Lehmann's bounds on three ¹Σ⁺ levels of BH₃⁶⁺ (line, R = 0.8 bohr)

Two electrons move in the continuum around fixed nuclei: H(1), B, H(2) and H(3) lie on a line in that order, with spacing R, where R = 0.8. In atomic units Ĥ = h₁ + h₂ + 1/r₁₂, with h = −∇²/2 − 1/r_H(1) − 5/r_B − 1/r_H(2) − 1/r_H(3). Energies omit the nuclear repulsion, 1/0.8 + 2·5/0.8 + 1/1.6 + 5/1.6 + 1/2.4 ≈ 17.917. The point group is C∞v, of whose rotations about the z axis only multiples of 45° are used to sort the states. In the sector ¹Σ⁺ (totally symmetric), the levels are E₀ ≤ E₁ ≤ …, with each multiplet counted once. Enclose the lowest few together.

Energy bounds are rounded outwards (lower ones and ρ down, upper ones up), and certified gaps are rounded up. Heights above E₀ and their percentages come from the printed bounds.

The states of h below −1.56 are counted by the eigenvalues above 1 of its Birman–Schwinger kernel. Expanding that in 2024 Sturmians, with a bound on the rest, shows that eigenvalue number 31 is at most 0.945, so there are only 30: 10×σ + 6×π + 3×δ + φ. Gaussian orbitals |i⟩ approximate those, and 6×σ + 3×π + δ more allow for correlation. Bounds on their residuals prove h ≥ Σ eᵢ|i⟩⟨i| − 1.56(1 − P), where P projects on all 44. These are the main ones used below, with their radius about the centre of charge, their mean inverse distance from each kind of centre (which shows where they sit) and their e:

orbital | √⟨r²⟩ | ⟨1/r_H(1)⟩ | ⟨1/r_B⟩ | ⟨1/r_H(2)⟩ | ⟨1/r_H(3)⟩ | e
1σ | 0.398 | 1.25 | 5.00 | 1.26 | 0.63 | −15.633
2σ | 0.894 | 1.03 | 1.38 | 1.87 | 0.97 | −6.687
3σ | 1.16 | 1.53 | 1.48 | 0.86 | 0.60 | −5.749
4σ | 1.5 | 0.70 | 0.90 | 0.99 | 1.29 | −3.939
5σ | 1.8 | 0.74 | 0.78 | 0.97 | 0.70 | −3.332
6σ | 2.3 | 0.75 | 0.73 | 0.46 | 0.36 | −2.790
7σ | 2.2 | 0.63 | 0.56 | 0.58 | 0.71 | −2.245

Without repulsion a configuration has its bare energy, the sum of its e. A state with an electron outside P is only known to lie above −15.633 − 1.56 = −17.193, a ceiling on every bound from these orbitals. Bazley's projection restores part of the repulsion: by Cauchy–Schwarz, 1/r₁₂ is at least the operator that is (Q r₁₂ Q)⁻¹ on a set Q of configurations and 0 elsewhere, so that replacement lowers every level.

Alone in Q, a configuration is lifted by 1/⟨r₁₂⟩, which is less than its true ⟨1/r₁₂⟩, while the others stay at their bare energies. The lowest few are:

sector | configuration | bare | ⟨r₁₂⟩ | bare + 1/⟨r₁₂⟩ | ⟨1/r₁₂⟩
¹Σ⁺ | (1σ)² | −15.633 − 15.633 = −31.266 | 0.4372 | −28.98 | 3.13
¹Σ⁺ | 1σ 2σ | −15.633 − 6.687 = −22.320 | 0.9141 | −21.23 | 1.43
¹Σ⁺ | 1σ 3σ | −15.633 − 5.749 = −21.382 | 1.046 | −20.43 | 1.37
¹Σ⁺ | 1σ 4σ | −15.633 − 3.939 = −19.572 | 1.483 | −18.90 | 0.887
¹Σ⁺ | 1σ 5σ | −15.633 − 3.332 = −18.965 | 1.704 | −18.38 | 0.781
¹Σ⁺ | 1σ 6σ | −15.633 − 2.790 = −18.423 | 2.064 | −17.94 | 0.695
¹Σ⁺ | 1σ 7σ | −15.633 − 2.245 = −17.878 | 2.124 | −17.41 | 0.558

That projection supplies a ρ ≤ Eₙ. Take the lowest n Ritz functions ψ of K correlated Gaussians, with upper bounds λ and residuals r = (Ĥ − λ)ψ. If their matrix of (Ĥ − x)(Ĥ − ρ) has k negative eigenvalues, then at least k levels lie between x and ρ, so Eₙ₋ₖ > x. That is Lehmann's bound. Even with half its kinetic energy, h is certified to stay above −30. So with T the electrons' kinetic energy and any s > 0, Ĥ + c ≥ (T + s)/2 for c = 60 + s/2. Dividing the product by Ĥ + c gives a weighted bound, in which (ρ + c)μ takes the place of ‖r‖² when x is near λ, for a certified μ ≥ 2⟨r|(T + s)⁻¹|r⟩. For comparison, "one by one" estimates the gap from applying that to single functions from the top down, each taking as its ρ the better of the result for the level above and Bazley's bound on it.

¹Σ⁺ has 16·17/2 (σ⊗σ) + 9·10/2 (π⊗π) + 4·5/2 (δ⊗δ) + 1·2/2 (φ⊗φ) = 192 configurations. With Q made from the lowest orbitals:

orbitals | size of Q | E₀ ≥ | E₁ ≥ | E₂ ≥ | E₃ ≥
1 | 1 | −28.979 | −22.320 | −21.382 | −19.572
2 | 3 | −28.966 | −21.382 | −21.217 | −19.572
3 | 6 | −28.892 | −21.217 | −20.358 | −19.572
5 | 7 | −28.885 | −21.216 | −20.353 | −19.572
8 | 13 | −28.873 | −21.186 | −20.350 | −18.965
13 | 22 | −28.864 | −21.156 | −20.347 | −18.855
18 | 47 | −28.845 | −21.147 | −20.304 | −18.825
30 | 83 | −28.835 | −21.138 | −20.290 | −18.824
37 | 134 | −28.783 | −21.094 | −20.263 | −18.778
44 | 192 | −28.517 | −21.038 | −20.146 | −18.747

Take n = 3, ρ = −18.747, s = 20 and c = 70. In brackets is each Ritz value's gap to its weighted lower bound, with both rounded outwards:

K | λ₀ | λ₁ | λ₂ | seconds
12 | −28.168 (2.505) | −20.797 (8.433) | −19.866 (7.314) | 0.5
24 | −28.273 (0.174) | −20.937 (2.384) | −20.029 (3.132) | 1.3
48 | −28.283 (0.052) | −20.985 (0.388) | −20.079 (0.531) | 3.2
96 | −28.2868 (0.0057) | −20.992 (0.044) | −20.085 (0.073) | 9.2
192 | −28.28720 (0.00062) | −20.9936 (0.0050) | −20.0866 (0.0079) | 32
384 | −28.287243 (0.000070) | −20.99367 (0.00070) | −20.0867 (0.0012) | 130

At K = 384, the certified gaps compare with the estimates from the matrix's diagonal alone:

level | ‖r‖²/(ρ − λ) | unweighted gap | μ(ρ + c)/(ρ − λ) | weighted gap | one by one
E₀ | 4.52/9.540243 ≈ 0.47 | 0.49 | 1.29×10⁻⁵·51.253/9.540243 ≈ 6.9×10⁻⁵ | 0.000070 | 8.7×10⁻⁵
E₁ | 3.15/2.24667 ≈ 1.4 | 2.1 | 3.02×10⁻⁵·51.253/2.24667 ≈ 0.00069 | 0.00070 | 0.0017
E₂ | 4.00/1.3397 ≈ 3.0 | 2.4 | 2.93×10⁻⁵·51.253/1.3397 ≈ 0.0011 | 0.0012 | 0.0011

level | leading configurations (uncertified) | best enclosure | height above E₀
E₀ | (1σ)² 99% | [−28.287313, −28.287243] | —
E₁ | 1σ 2σ 96% | [−20.99437, −20.99367] | [7.292873, 7.293643] (±0.0053%)
E₂ | 1σ 3σ 95% | [−20.0879, −20.0867] | [8.199343, 8.200613] (±0.0077%)